Lower bounds from smaller clusters, for charges (+6, −1, −2, −3) of masses (∞, 1.5, 1, 1) in a plane

Four point charges move in a continuous plane, with H = Σ pᵢ²/2mᵢ + Σᵢ<ⱼ qᵢqⱼ/rᵢⱼ and ħ = 1. Particles 1 to 4 have charges +6, −1, −2, −3 and masses ∞, 1.5, 1, 1. E is the bottom of the spectrum. Labels such as 12 name groups of particles. Bound E by splitting H.

Bounds are rounded outwards (lower ones down, upper ones up). Gaps, and percentages of them, come from the printed numbers.

If H is split into pieces, E is at least the sum of their ground energies. An attraction −g/r with kinetic energy νk²/2, where the momentum k is conjugate to the separation, has the ground energy −2g²/ν. An isolated pair has ν = 1/mᵢ + 1/mⱼ:
attracting pairs | g | ν | energy alone
12 | 6 | 2/3 | −108
13 | 12 | 1 | −288
14 | 18 | 1 | −648

Drop the repulsions (23, 24, 34) and divide each particle's kinetic energy equally among its attractions. Rounded down, the pairs get ν₁₂ = 2/3; ν₁₃ = ν₁₄ = 1, so E ≥ −2[36/(2/3) + 144/1 + 324/1] = −1044.0. Letting each k mix in the other particles' momenta was found to gain under 2%.

A triple can also keep part of a repulsion. Each takes a positive part of the kinetic form, which fixes its three ν (rounded here, with their shares of the isolated values; the rest of each is spent in triples that lack that pair). Its energy is at least inf (hφ)/φ for its Hamiltonian h and any φ > 0 (Barta). Here log φ is a polynomial of 255 terms in compactified distances, and Bernstein expansions verify the infimum. With optimized shares:
123: potential −2.34/r₁₂ − 2.16/r₁₃ + 2/r₂₃, with ν₁₂ = 0.3062 (46%), ν₁₃ = 0.2167 (22%), ν₂₃ = 0.4515 (27%). Its pair 13 alone would have −43.06, and the triple is above −47.83.
124: potential −3.66/r₁₂ − 4.5/r₁₄ + 3/r₂₄, with ν₁₂ = 0.3572 (54%), ν₁₄ = 0.2542 (25%), ν₂₄ = 0.5258 (32%). Its pair 14 alone would have −159.3, and the triple is above −166.34.
134: potential −9.84/r₁₃ − 13.5/r₁₄ + 6/r₃₄, with ν₁₃ = 0.7821 (78%), ν₁₄ = 0.7458 (75%), ν₃₄ = 1.4861 (74%). Its pair 14 alone would have −488.7, and the triple is above −562.44.
So E ≥ −47.83 − 166.34 − 562.44 ≥ −776.7.

From above, 200 correlated Gaussians give E ≤ −769.1, in ball arithmetic. Relative to that energy:
pieces | E ≥ | gap | seconds
pairs, equal shares | −1044.0 | 36% | –
triples | −776.7 | 0.99% | 87
Thus −776.7 ≤ E ≤ −769.1, from the row for triples. Triples close 97% of the gap that pairs leave.

The rest is uncertified. The triples' own trial energies add up to −772.3, so up to about 58% of their gap comes from bounding them, and the rest from the splitting. With the repulsions dropped, the best triples would give about −1040. In the Gaussian state the repulsion is 22.2 (23), 40.5 (24) and 145 (34), or 76% of the pairs' gap of 274.9. Each triple's mean in that state exceeds its bound. The last column is the loss, relative to |E|, of the best splitting without that triple and its copies.
triple | mean | excess, over all copies | loss without it
123 | −45.80 | 2.03 | 3.3%
124 | −164.10 | 2.24 | 7.5%
134 | −559.22 | 3.22 | 22%

The relaxations' optimal ⟨1/r⟩, beside the Gaussian state's:
pairs | coupling | triples' optimum | Gaussians
12 | −6 | 18 | 16.3
13 | −12 | 34 | 34.6
14 | −18 | 68 | 68.5
23 | +2 | 11 | 11.1
24 | +3 | 14 | 13.5
34 | +6 | 23 | 24.1